Three-index inequalities that P, Q and G leave violated

Example 1: H₂N···Cl···H with Cl 2.93 Å from N and 1.43 Å from H5 (doublet), in 6-31G

The reacting complex H₂N···Cl···H, with Cl 2.93 Å from N and 1.43 Å from H5, in a straight line. Its nuclei are fixed at these points, in Å:
Cl 0.947 −0.005 0
N −1.98 0.128 0
H3 −2.31 −0.371 0.817
H4 −2.31 −0.371 −0.817
H5 2.376 −0.069 0
We keep 15 electrons in 22 localized ROHF/6-31G orbitals of the doublet, and freeze 12 core electrons. Filled in Hartree–Fock: 1 = s(Cl), 2 = pz(Cl), 3 = p(Cl), 4 = σ(Cl–H5), 5 = sp(N), 6 = σ(N–H3), 7 = σ(N–H4). Half filled: 8 = p(N). Empty: 9 = σ*(Cl–H5), 10 = σ*(N–H3), 11 = σ*(N–H4). Outer (empty, and beyond the valence shells): 12–15 = s, px, py, pz on Cl; 16–19 = s, px, py, pz on N; 20 = s on H3; 21 = s on H4; 22 = s on H5.

H is the Hamiltonian in these orbitals, defined by its integrals rounded to doubles, and E₀ is its lowest doublet energy, in this finite basis and not the continuum. Energies are in millihartree, measured from the Hartree–Fock energy, rounded to −515.55715 hartree. Hartree–Fock means the solution that our iterations reach, which need not be the lowest. Bounds are proved, rounding errors included, and other numbers are only computed. The bounds are rounded outwards, and the windows between them come from the printed numbers. A solve can stop short of its optimum, usually by under 0.1 millihartree, so two solves of the same program can differ slightly.

A lower bound L comes from a semidefinite program that writes H − L as a sum of squares, plus terms that vanish at this electron number and spin. The P, Q and G conditions supply the squares O†O in which O is a sum of terms a_p a_q (P), of terms a†_p a†_q (Q), or of terms a†_p a_q and a constant (G). The T2′ condition supplies (C + u)†(C + u) + (C + v)(C + v)†, whose three-body parts cancel. Here C is a sum of cubic terms a†_p a_q a_r, and u and v are sums of single annihilators. The T1 condition supplies C†C + CC† with C a sum of terms a_p a_q a_r. We take the state with S_z = S, and call cubic terms doublet or quartet as they change S_z by ½ or 3/2. The quartet part of T2′ has no u or v, so it is plain T2. The dual program minimizes the energy over one- and two-electron density matrices that give the vanishing terms a zero mean and no allowed square a negative one. No real state need have these relaxed density matrices. A square's mean is a quadratic form in its coefficients, so each condition says that this form's matrix has no negative eigenvalue. To write it, we normal-order the terms with respect to Hartree–Fock, and count distinct products of spin-orbital operators as orthonormal.

An upper bound comes from a trial state, for which we try two or more choices of orbitals and starting point, suggested by a rough solve with the whole T2′ doublet, and keep the most promising. Apart from the bound, we compute the state's second-order perturbation correction, from a random sample of its terms if there are too many to sum.

A selected-CI trial state of about 2 million determinants in localized orbitals gives E₀ ≤ −167.9, and second-order perturbation theory would lower its energy by 0.09. P, Q and G give E₀ ≥ −198.6, so the window between the bounds is 30.7 wide.

We show by hand that no state has the relaxed density matrices of P, Q and G. Any C that is cubic in creators and annihilators has {C†, C} = C†C + CC† ≥ 0, and this anticommutator is at most a two-electron operator. To find short C that violate it, we take the terms that weigh most in the lowest eigenvectors of the T1 and T2 matrices, up to 900 for each spin and symmetry, and run a beam search over sums of up to four of them. Here are a few, picked for both violation and variety, with their coefficients rounded to integers. Spin orbitals are written as an orbital's number and a spin, n is a†a, and means are in thousandths. Everything is real, so ⟨{B†, A}⟩ = ⟨{A†, B}⟩.

Inequality 1 is of type T2, on 3 = p(Cl), 8 = p(N) and 14 = outer py(Cl).
Let C = a†8↓ a14↑ a3↑.
{C†, C} = n8↓ + n3↑ n14↑ − n3↑ n8↓ − n8↓ n14↑
operator | trial state | relaxed
n8↓ | 4.36 | 30.62
n3↑ n14↑ | 0.46 | 0.13
n3↑ n8↓ | 4.31 | 28.84
n8↓ n14↑ | 0.06 | 3.12
At the relaxed density matrices:
⟨{C†, C}⟩ = 30.62 + 0.13 − 28.84 − 3.12 = −1.21
That is negative, where the trial state gives 0.45. Imposing T2′ on this triple of orbitals, with every choice of spins and any u and v, raises the lower bound by less than 0.01.

Inequality 2 is of type T1, on 5 = sp(N), 6 = σ(N–H3) and 10 = σ*(N–H3).
Let C = a10↓ a6↓ a5↓.
{C†, C} = 1 − n5↓ − n6↓ − n10↓ + n5↓ n6↓ + n5↓ n10↓ + n6↓ n10↓
operator | trial state | relaxed
n5↓ | 987.54 | 959.60
n6↓ | 984.56 | 981.59
n10↓ | 12.52 | 15.94
n5↓ n6↓ | 972.77 | 945.09
n5↓ n10↓ | 10.93 | 9.89
n6↓ n10↓ | 1.46 | 1.24
At the relaxed density matrices:
⟨{C†, C}⟩ = 1000 − 959.60 − 981.59 − 15.94 + 945.09 + 9.89 + 1.24 = −0.91
That is negative, where the trial state gives 0.54. Imposing T1 on this triple of orbitals, with every choice of spins, raises the lower bound by less than 0.01.

Inequality 3 is of type T1, on 8 = p(N), 17 = outer px(N) and 18 = outer py(N).
Let A = a17↑ a8↑ a8↓ and B = a18↑ a8↑ a8↓.
{A†, A} = 1 − n8↑ − n17↑ − n8↓ + n8↑ n17↑ + n8↑ n8↓ + n8↓ n17↑
{B†, B} = 1 − n8↑ − n18↑ − n8↓ + n8↑ n18↑ + n8↑ n8↓ + n8↓ n18↑
{A†, B} = −a†17↑ a18↑ + n8↑ a†17↑ a18↑ + n8↓ a†17↑ a18↑
operator | trial state | relaxed
n8↑ | 989.09 | 982.85
n17↑ | 6.39 | 7.90
n8↓ | 4.36 | 30.62
n8↑ n17↑ | 1.65 | 1.53
n8↑ n8↓ | 1.05 | 17.57
n8↓ n17↑ | 0.39 | 2.93
a†17↑ a18↑ | −0.71 | −0.93
n8↑ a†17↑ a18↑ | 1.76 | 2.01
n8↓ a†17↑ a18↑ | 0.03 | −0.75
n18↑ | 6.32 | 7.80
n8↑ n18↑ | 3.44 | 3.56
n8↓ n18↑ | 0.42 | 2.36
At the relaxed density matrices:
⟨{A†, A}⟩ = 1000 − 982.85 − 7.90 − 30.62 + 1.53 + 17.57 + 2.93 = 0.66
⟨{B†, B}⟩ = 1000 − 982.85 − 7.80 − 30.62 + 3.56 + 17.57 + 2.36 = 2.22
⟨{A†, B}⟩ = 0.93 + 2.01 − 0.75 = 2.19
Take C = 2A − B. Then ⟨{C†, C}⟩ = 4·0.66 + 2.22 − 4·2.19 = −3.90.
That is negative, where the trial state gives 8.14. Imposing T1 on these triples of orbitals, with every choice of spins, raises the lower bound by less than 0.01.

Inequality 4 is of type T2, on 7 = σ(N–H4), 8 = p(N) and 11 = σ*(N–H4).
Let A = a†8↓ a11↓ a7↓ and B = a†8↑ a11↑ a11↓.
{A†, A} = n8↓ − n7↓ n8↓ + n7↓ n11↓ − n8↓ n11↓
{B†, B} = n8↑ − n8↑ n11↑ − n8↑ n11↓ + n11↑ n11↓
{A†, B} = −a†8↑ a†7↓ a8↓ a11↑
operator | trial state | relaxed
n8↓ | 4.36 | 30.62
n7↓ n8↓ | 2.99 | 23.81
n7↓ n11↓ | 1.46 | 1.24
n8↓ n11↓ | 0.04 | 6.39
a†8↑ a†7↓ a8↓ a11↑ | −33.70 | −44.82
n8↑ | 989.09 | 982.85
n8↑ n11↑ | 11.22 | 11.01
n8↑ n11↓ | 11.29 | 11.30
n11↑ n11↓ | 8.25 | 12.26
At the relaxed density matrices:
⟨{A†, A}⟩ = 30.62 − 23.81 + 1.24 − 6.39 = 1.66
⟨{B†, B}⟩ = 982.85 − 11.01 − 11.30 + 12.26 = 972.80
⟨{A†, B}⟩ = 44.82
Take C = 20A − B. Then ⟨{C†, C}⟩ = 400·1.66 + 972.80 − 40·44.82 = −156.00.
That is negative, where the trial state gives 742.83. Imposing T2′ on these triples of orbitals, with every choice of spins and any u and v, raises the lower bound by less than 0.01.

Inequality 5 is of type T1, on 5 = sp(N), 6 = σ(N–H3), 7 = σ(N–H4), 10 = σ*(N–H3) and 11 = σ*(N–H4).
Let A = a11↓ a7↓ a5↓, B = a11↓ a6↓ a5↓ and D = a10↓ a7↓ a5↓.
{A†, A} = 1 − n5↓ − n7↓ − n11↓ + n5↓ n7↓ + n5↓ n11↓ + n7↓ n11↓
{B†, B} = 1 − n5↓ − n6↓ − n11↓ + n5↓ n6↓ + n5↓ n11↓ + n6↓ n11↓
{D†, D} = 1 − n5↓ − n7↓ − n10↓ + n5↓ n7↓ + n5↓ n10↓ + n7↓ n10↓
{A†, B} = −a†7↓ a6↓ + n5↓ a†7↓ a6↓ + n11↓ a†7↓ a6↓
{A†, D} = −a†11↓ a10↓ + n5↓ a†11↓ a10↓ + n7↓ a†11↓ a10↓
{B†, D} = a†6↓ a†11↓ a10↓ a7↓
operator | trial state | relaxed
n5↓ | 987.5 | 959.6
n7↓ | 984.6 | 981.6
n11↓ | 12.5 | 15.9
n5↓ n7↓ | 972.8 | 945.1
n5↓ n11↓ | 10.9 | 9.9
n7↓ n11↓ | 1.5 | 1.2
a†7↓ a6↓ | 1.8 | −0.3
n5↓ a†7↓ a6↓ | 1.6 | 0.4
n11↓ a†7↓ a6↓ | 0.9 | 1.1
a†11↓ a10↓ | −0.9 | −0.7
n5↓ a†11↓ a10↓ | −0.2 | 1.4
n7↓ a†11↓ a10↓ | −0.7 | −0.8
n6↓ | 984.6 | 981.6
n5↓ n6↓ | 972.8 | 945.1
n6↓ n11↓ | 11.7 | 12.6
a†6↓ a†11↓ a10↓ a7↓ | −6.2 | −7.8
n10↓ | 12.5 | 15.9
n5↓ n10↓ | 10.9 | 9.9
n7↓ n10↓ | 11.7 | 12.6
At the relaxed density matrices:
⟨{A†, A}⟩ = 1000 − 959.6 − 981.6 − 15.9 + 945.1 + 9.9 + 1.2 = −0.9
⟨{B†, B}⟩ = 1000 − 959.6 − 981.6 − 15.9 + 945.1 + 9.9 + 12.6 = 10.5
⟨{D†, D}⟩ = 1000 − 959.6 − 981.6 − 15.9 + 945.1 + 9.9 + 12.6 = 10.5
⟨{A†, B}⟩ = 0.3 + 0.4 + 1.1 = 1.8
⟨{A†, D}⟩ = 0.7 + 1.4 − 0.8 = 1.3
⟨{B†, D}⟩ = −7.8
Take C = 2A − B − D. Then ⟨{C†, C}⟩ = −4·0.9 + 10.5 + 10.5 − 4·1.8 − 4·1.3 − 2·7.8 = −10.6.
That is negative, where the trial state gives 8.8. Imposing T1 on these triples of orbitals, with every choice of spins, raises the lower bound by 0.04.

Inequality 6 is of type T2, on 6 = σ(N–H3), 7 = σ(N–H4), 8 = p(N), 10 = σ*(N–H3) and 11 = σ*(N–H4).
Let A = a†8↓ a10↓ a6↓, B = a†8↓ a10↓ a7↓, D = a†8↓ a11↓ a6↓ and F = a†8↑ a10↑ a10↓.
{A†, A} = n8↓ − n6↓ n8↓ + n6↓ n10↓ − n8↓ n10↓
{B†, B} = n8↓ − n7↓ n8↓ + n7↓ n10↓ − n8↓ n10↓
{D†, D} = n8↓ − n6↓ n8↓ + n6↓ n11↓ − n8↓ n11↓
{F†, F} = n8↑ − n8↑ n10↑ − n8↑ n10↓ + n10↑ n10↓
{A†, B} = −n8↓ a†6↓ a7↓ + n10↓ a†6↓ a7↓
{A†, D} = n6↓ a†10↓ a11↓ − n8↓ a†10↓ a11↓
{A†, F} = −a†8↑ a†6↓ a8↓ a10↑
{B†, D} = a†7↓ a†10↓ a11↓ a6↓
{B†, F} = −a†8↑ a†7↓ a8↓ a10↑
{D†, F} = 0
operator | trial state | relaxed
n8↓ | 4.36 | 30.62
n6↓ n8↓ | 2.99 | 23.81
n6↓ n10↓ | 1.46 | 1.24
n8↓ n10↓ | 0.04 | 6.39
n8↓ a†6↓ a7↓ | −0.29 | −3.75
n10↓ a†6↓ a7↓ | 0.88 | 1.10
n6↓ a†10↓ a11↓ | −0.73 | −0.77
n8↓ a†10↓ a11↓ | 0.00 | −1.07
a†8↑ a†6↓ a8↓ a10↑ | −33.70 | −44.82
n7↓ n8↓ | 2.99 | 23.81
n7↓ n10↓ | 11.65 | 12.57
a†7↓ a†10↓ a11↓ a6↓ | −6.22 | −7.83
a†8↑ a†7↓ a8↓ a10↑ | −2.98 | −6.63
n6↓ n11↓ | 11.65 | 12.57
n8↓ n11↓ | 0.04 | 6.39
n8↑ | 989.09 | 982.85
n8↑ n10↑ | 11.22 | 11.01
n8↑ n10↓ | 11.29 | 11.30
n10↑ n10↓ | 8.25 | 12.26
At the relaxed density matrices:
⟨{A†, A}⟩ = 30.62 − 23.81 + 1.24 − 6.39 = 1.66
⟨{B†, B}⟩ = 30.62 − 23.81 + 12.57 − 6.39 = 12.99
⟨{D†, D}⟩ = 30.62 − 23.81 + 12.57 − 6.39 = 12.99
⟨{F†, F}⟩ = 982.85 − 11.01 − 11.30 + 12.26 = 972.80
⟨{A†, B}⟩ = 3.75 + 1.10 = 4.85
⟨{A†, D}⟩ = −0.77 + 1.07 = 0.30
⟨{A†, F}⟩ = 44.82
⟨{B†, D}⟩ = −7.83
⟨{B†, F}⟩ = 6.63
Take C = 20A − 8B − 5D − F. Then ⟨{C†, C}⟩ = 400·1.66 + 64·12.99 + 25·12.99 + 972.80 − 320·4.85 − 200·0.30 − 40·44.82 − 80·7.83 + 16·6.63 = −1132.21.
That is negative, where the trial state gives 1219.73. Imposing T2′ on these triples of orbitals, with every choice of spins and any u and v, raises the lower bound by 0.03.

Now we try longer operators. For each condition below we find the lowest eigenvector of its whole matrix at the relaxed density matrices of P, Q and G. We rank its cubic terms by their squared coefficient times their diagonal element's height above that eigenvalue. We take the highest, with every choice of spins on the same orbitals, and impose the condition on those alone, with any u and v for T2′. The eigenvalues are those of that smaller matrix, in thousandths. A negative eigenvalue is a violation, and any above −0.05 is shown as 0.

T1 doublet:
cubic terms | lowest eigenvalue | fifth | E₀ ≥ | gain
30 | −2.6 | 0 | −198.6 | 0.0
132 | −4.9 | 0 | −198.4 | 0.2
392 | −6.9 | −2.1 | −198.0 | 0.6
1048 | −8.1 | −3.2 | −197.3 | 1.3
3344 | −8.6 | −5.2 | −194.8 | 3.8
10164 (all) | −8.7 | −6.7 | −186.6 | 12.0

T2′ doublet:
cubic terms | lowest eigenvalue | fifth | E₀ ≥ | gain
38 | 0 | 0 | −198.6 | 0.0
148 | −4.4 | 0 | −198.4 | 0.2
450 | −12.6 | −3.2 | −195.5 | 3.1
1108 | −16.4 | −7.6 | −192.4 | 6.2
3744 | −18.7 | −10.7 | −186.3 | 12.3
10288 | −19.7 | −13.4 | −175.6 | 23.0
31460 (all) | −20.0 | −16.3 | −168.7 | 29.9

Example 2: the germyl radical with its Ge–H4 bond stretched to 1.80 Å, in 3-21G

The definitions and methods carry over from above, with every symbol now referring to this example.

The germyl radical (GeH₃, SMILES [GeH3]), with its Ge–H4 bond stretched from 1.54 to 1.80 Å. Its nuclei are fixed at these points, in Å:
Ge −0.015 0.059 0
H2 −0.607 −0.702 1.202
H3 −0.607 −0.702 −1.202
H4 1.701 −0.484 0
We keep 7 electrons in 14 localized ROHF/3-21G orbitals of the doublet, and freeze 28 core electrons. Filled in Hartree–Fock: 1 = σ(Ge–H2), 2 = σ(Ge–H3), 3 = σ(Ge–H4). Half filled: 4 = sp(Ge). Empty: 5 = σ*(Ge–H2), 6 = σ*(Ge–H3), 7 = σ*(Ge–H4). Outer (empty, and beyond the valence shells): 8–11 = s, px, py, pz on Ge; 12 = s on H2; 13 = s on H3; 14 = s on H4.

Energies are in millihartree, measured from the Hartree–Fock energy, rounded to −2066.99481 hartree.

A selected-CI trial state of about 67,000 determinants in natural orbitals gives E₀ ≤ −72.8, and second-order perturbation theory would lower its energy by less than 0.01. P, Q and G give E₀ ≥ −88.4, so the window between the bounds is 15.6 wide.

Inequality 1 is of type T1, on 1 = σ(Ge–H2), 2 = σ(Ge–H3), 4 = sp(Ge), 5 = σ*(Ge–H2) and 6 = σ*(Ge–H3).
Let A = a6↑ a4↑ a2↑ and B = a5↑ a4↑ a1↑.
{A†, A} = 1 − n2↑ − n4↑ − n6↑ + n2↑ n4↑ + n2↑ n6↑ + n4↑ n6↑
{B†, B} = 1 − n1↑ − n4↑ − n5↑ + n1↑ n4↑ + n1↑ n5↑ + n4↑ n5↑
{A†, B} = a†2↑ a†6↑ a5↑ a1↑
operator | trial state | relaxed
n2↑ | 983.78 | 979.56
n4↑ | 989.03 | 980.65
n6↑ | 15.41 | 20.38
n2↑ n4↑ | 973.46 | 968.14
n2↑ n6↑ | 3.58 | 3.00
n4↑ n6↑ | 12.99 | 9.85
a†2↑ a†6↑ a5↑ a1↑ | −0.32 | −1.03
n1↑ | 983.78 | 979.56
n5↑ | 15.41 | 20.38
n1↑ n4↑ | 973.46 | 968.15
n1↑ n5↑ | 3.58 | 3.00
n4↑ n5↑ | 12.99 | 9.85
At the relaxed density matrices:
⟨{A†, A}⟩ = 1000 − 979.56 − 980.65 − 20.38 + 968.14 + 3.00 + 9.85 = 0.40
⟨{B†, B}⟩ = 1000 − 979.56 − 980.65 − 20.38 + 968.15 + 3.00 + 9.85 = 0.41
⟨{A†, B}⟩ = −1.03
Take C = A + B. Then ⟨{C†, C}⟩ = 0.40 + 0.41 − 2·1.03 = −1.25.
That is negative, where the trial state gives 2.98. Imposing T1 on these triples of orbitals, with every choice of spins, raises the lower bound by less than 0.01.

Inequality 2 is of type T2, on 3 = σ(Ge–H4), 4 = sp(Ge), 5 = σ*(Ge–H2) and 6 = σ*(Ge–H3).
Let A = a†6↓ a6↑ a4↑, B = a†4↓ a6↑ a4↑ and D = a†3↓ a6↑ a5↑.
{A†, A} = n6↓ + n4↑ n6↑ − n4↑ n6↓ − n6↑ n6↓
{B†, B} = n4↓ + n4↑ n6↑ − n4↑ n4↓ − n4↓ n6↑
{D†, D} = n3↓ + n5↑ n6↑ − n3↓ n5↑ − n3↓ n6↑
{A†, B} = a†4↓ a6↓ − n4↑ a†4↓ a6↓ − n6↑ a†4↓ a6↓
{A†, D} = −a†4↑ a†3↓ a6↓ a5↑
{B†, D} = −a†4↑ a†3↓ a4↓ a5↑
operator | trial state | relaxed
n6↓ | 12.60 | 16.29
n4↑ n6↑ | 12.99 | 9.85
n4↑ n6↓ | 10.73 | 8.40
n6↑ n6↓ | 10.72 | 15.31
a†4↓ a6↓ | 4.19 | 4.06
n4↑ a†4↓ a6↓ | 4.57 | 4.05
n6↑ a†4↓ a6↓ | 3.57 | 3.93
a†4↑ a†3↓ a6↓ a5↑ | 9.88 | 37.92
n4↓ | 10.82 | 19.06
n4↑ n4↓ | 9.33 | 12.57
n4↓ n6↑ | 2.51 | 8.65
a†4↑ a†3↓ a4↓ a5↑ | 4.94 | 9.77
n3↓ | 971.79 | 962.52
n5↑ n6↑ | 0.40 | 10.02
n3↓ n5↑ | 13.98 | 8.84
n3↓ n6↑ | 13.98 | 8.84
At the relaxed density matrices:
⟨{A†, A}⟩ = 16.29 + 9.85 − 8.40 − 15.31 = 2.43
⟨{B†, B}⟩ = 19.06 + 9.85 − 12.57 − 8.65 = 7.69
⟨{D†, D}⟩ = 962.52 + 10.02 − 8.84 − 8.84 = 954.86
⟨{A†, B}⟩ = 4.06 − 4.05 − 3.93 = −3.92
⟨{A†, D}⟩ = −37.92
⟨{B†, D}⟩ = −9.77
Take C = 20A + 10B + D. Then ⟨{C†, C}⟩ = 400·2.43 + 100·7.69 + 954.86 − 400·3.92 − 40·37.92 − 20·9.77 = −584.34.
That is negative, where the trial state gives 1723.23. Imposing T2′ on these triples of orbitals, with every choice of spins and any u and v, raises the lower bound by less than 0.01.

Inequality 3 is of type T1, on 1 = σ(Ge–H2), 2 = σ(Ge–H3), 3 = σ(Ge–H4), 5 = σ*(Ge–H2) and 7 = σ*(Ge–H4).
Let A = a3↓ a1↓ a5↑, B = a3↓ a1↓ a7↑ and D = a3↓ a2↓ a5↑.
{A†, A} = 1 − n5↑ − n1↓ − n3↓ + n1↓ n5↑ + n3↓ n5↑ + n1↓ n3↓
{B†, B} = 1 − n7↑ − n1↓ − n3↓ + n1↓ n7↑ + n3↓ n7↑ + n1↓ n3↓
{D†, D} = 1 − n5↑ − n2↓ − n3↓ + n2↓ n5↑ + n3↓ n5↑ + n2↓ n3↓
{A†, B} = −a†5↑ a7↑ + n1↓ a†5↑ a7↑ + n3↓ a†5↑ a7↑
{A†, D} = −a†1↓ a2↓ + n5↑ a†1↓ a2↓ + n3↓ a†1↓ a2↓
{B†, D} = a†7↑ a†1↓ a2↓ a5↑
operator | trial state | relaxed
n5↑ | 15.41 | 20.38
n1↓ | 981.55 | 975.22
n3↓ | 971.79 | 962.52
n1↓ n5↑ | 2.79 | 1.48
n3↓ n5↑ | 13.98 | 8.84
n1↓ n3↓ | 954.19 | 949.02
a†5↑ a7↑ | 0.00 | −0.11
n1↓ a†5↑ a7↑ | 0.03 | −0.58
n3↓ a†5↑ a7↑ | −0.23 | −0.83
a†1↓ a2↓ | 2.50 | 2.40
n5↑ a†1↓ a2↓ | 1.83 | 1.30
n3↓ a†1↓ a2↓ | 2.46 | 3.66
n7↑ | 25.88 | 31.10
n1↓ n7↑ | 24.25 | 19.59
n3↓ n7↑ | 3.44 | 2.15
a†7↑ a†1↓ a2↓ a5↑ | 0.53 | 2.43
n2↓ | 981.55 | 975.23
n2↓ n5↑ | 14.17 | 9.52
n2↓ n3↓ | 954.19 | 949.03
At the relaxed density matrices:
⟨{A†, A}⟩ = 1000 − 20.38 − 975.22 − 962.52 + 1.48 + 8.84 + 949.02 = 1.22
⟨{B†, B}⟩ = 1000 − 31.10 − 975.22 − 962.52 + 19.59 + 2.15 + 949.02 = 1.92
⟨{D†, D}⟩ = 1000 − 20.38 − 975.23 − 962.52 + 9.52 + 8.84 + 949.03 = 9.26
⟨{A†, B}⟩ = 0.11 − 0.58 − 0.83 = −1.30
⟨{A†, D}⟩ = −2.40 + 1.30 + 3.66 = 2.56
⟨{B†, D}⟩ = 2.43
Take C = 2A + 2B − D. Then ⟨{C†, C}⟩ = 4·1.22 + 4·1.92 + 9.26 − 8·1.30 − 4·2.56 − 4·2.43 = −8.54.
That is negative, where the trial state gives 22.19. Imposing T1 on these triples of orbitals, with every choice of spins, raises the lower bound by less than 0.01.

Inequality 4 is of type T2, on 2 = σ(Ge–H3), 3 = σ(Ge–H4), 4 = sp(Ge), 5 = σ*(Ge–H2), 6 = σ*(Ge–H3) and 7 = σ*(Ge–H4).
Let A = a†5↓ a3↓ a5↑, B = a†6↓ a3↓ a6↑, D = a†7↓ a2↓ a6↑ and F = a†4↑ a6↑ a5↑.
{A†, A} = n5↓ + n3↓ n5↑ − n5↑ n5↓ − n3↓ n5↓
{B†, B} = n6↓ + n3↓ n6↑ − n6↑ n6↓ − n3↓ n6↓
{D†, D} = n7↓ + n2↓ n6↑ − n6↑ n7↓ − n2↓ n7↓
{F†, F} = n4↑ − n4↑ n5↑ − n4↑ n6↑ + n5↑ n6↑
{A†, B} = −a†5↑ a†6↓ a5↓ a6↑
{A†, D} = 0
{A†, F} = a†4↑ a†3↓ a5↓ a6↑
{B†, D} = −a†3↓ a†7↓ a6↓ a2↓
{B†, F} = −a†4↑ a†3↓ a6↓ a5↑
{D†, F} = −a†4↑ a†2↓ a7↓ a5↑
operator | trial state | relaxed
n5↓ | 12.60 | 16.29
n3↓ n5↑ | 13.98 | 8.84
n5↑ n5↓ | 10.72 | 15.31
n3↓ n5↓ | 11.03 | 7.55
a†5↑ a†6↓ a5↓ a6↑ | 0.29 | −0.13
a†4↑ a†3↓ a5↓ a6↑ | 9.88 | 37.92
n6↓ | 12.60 | 16.29
n3↓ n6↑ | 13.98 | 8.84
n6↑ n6↓ | 10.72 | 15.31
n3↓ n6↓ | 11.03 | 7.55
a†3↓ a†7↓ a6↓ a2↓ | −0.02 | −0.41
a†4↑ a†3↓ a6↓ a5↑ | 9.88 | 37.92
n7↓ | 21.02 | 24.40
n2↓ n6↑ | 2.79 | 1.48
n6↑ n7↓ | 0.76 | 7.69
n2↓ n7↓ | 19.26 | 15.91
a†4↑ a†2↓ a7↓ a5↑ | 8.86 | 36.60
n4↑ | 989.03 | 980.65
n4↑ n5↑ | 12.99 | 9.85
n4↑ n6↑ | 12.99 | 9.85
n5↑ n6↑ | 0.40 | 10.02
At the relaxed density matrices:
⟨{A†, A}⟩ = 16.29 + 8.84 − 15.31 − 7.55 = 2.27
⟨{B†, B}⟩ = 16.29 + 8.84 − 15.31 − 7.55 = 2.27
⟨{D†, D}⟩ = 24.40 + 1.48 − 7.69 − 15.91 = 2.28
⟨{F†, F}⟩ = 980.65 − 9.85 − 9.85 + 10.02 = 970.97
⟨{A†, B}⟩ = 0.13
⟨{A†, F}⟩ = 37.92
⟨{B†, D}⟩ = 0.41
⟨{B†, F}⟩ = −37.92
⟨{D†, F}⟩ = −36.60
Take C = 8A − 7B − 7D − F. Then ⟨{C†, C}⟩ = 64·2.27 + 49·2.27 + 49·2.28 + 970.97 − 112·0.13 − 16·37.92 + 98·0.41 − 14·37.92 − 14·36.60 = −285.18.
That is negative, where the trial state gives 1308.95. Imposing T2′ on these triples of orbitals, with every choice of spins and any u and v, raises the lower bound by 0.02.

Now we try longer operators.

T1 doublet:
cubic terms | lowest eigenvalue | fifth | E₀ ≥ | gain
40 | −5.1 | 0 | −88.2 | 0.2
102 | −10.5 | −3.8 | −87.4 | 1.0
348 | −12.8 | −7.0 | −86.0 | 2.4
896 | −13.7 | −10.2 | −83.5 | 4.9
2548 (all) | −13.8 | −11.1 | −80.9 | 7.5

T2 quartet:
cubic terms | lowest eigenvalue | fifth | E₀ ≥ | gain
20 | 0 | 0 | −88.4 | 0.0
60 | −10.2 | 0 | −87.8 | 0.6
200 | −12.0 | −4.3 | −86.9 | 1.5
600 | −12.5 | −7.2 | −85.2 | 3.2
2548 (all) | −12.6 | −10.4 | −80.4 | 8.0

T2′ doublet:
cubic terms | lowest eigenvalue | fifth | E₀ ≥ | gain
48 | 0 | 0 | −88.4 | 0.0
144 | −12.1 | −3.0 | −87.6 | 0.8
428 | −20.3 | −11.1 | −84.9 | 3.5
1052 | −24.9 | −16.3 | −80.5 | 7.9
3140 | −26.5 | −20.0 | −75.4 | 13.0
8036 (all) | −26.6 | −21.1 | −73.2 | 15.2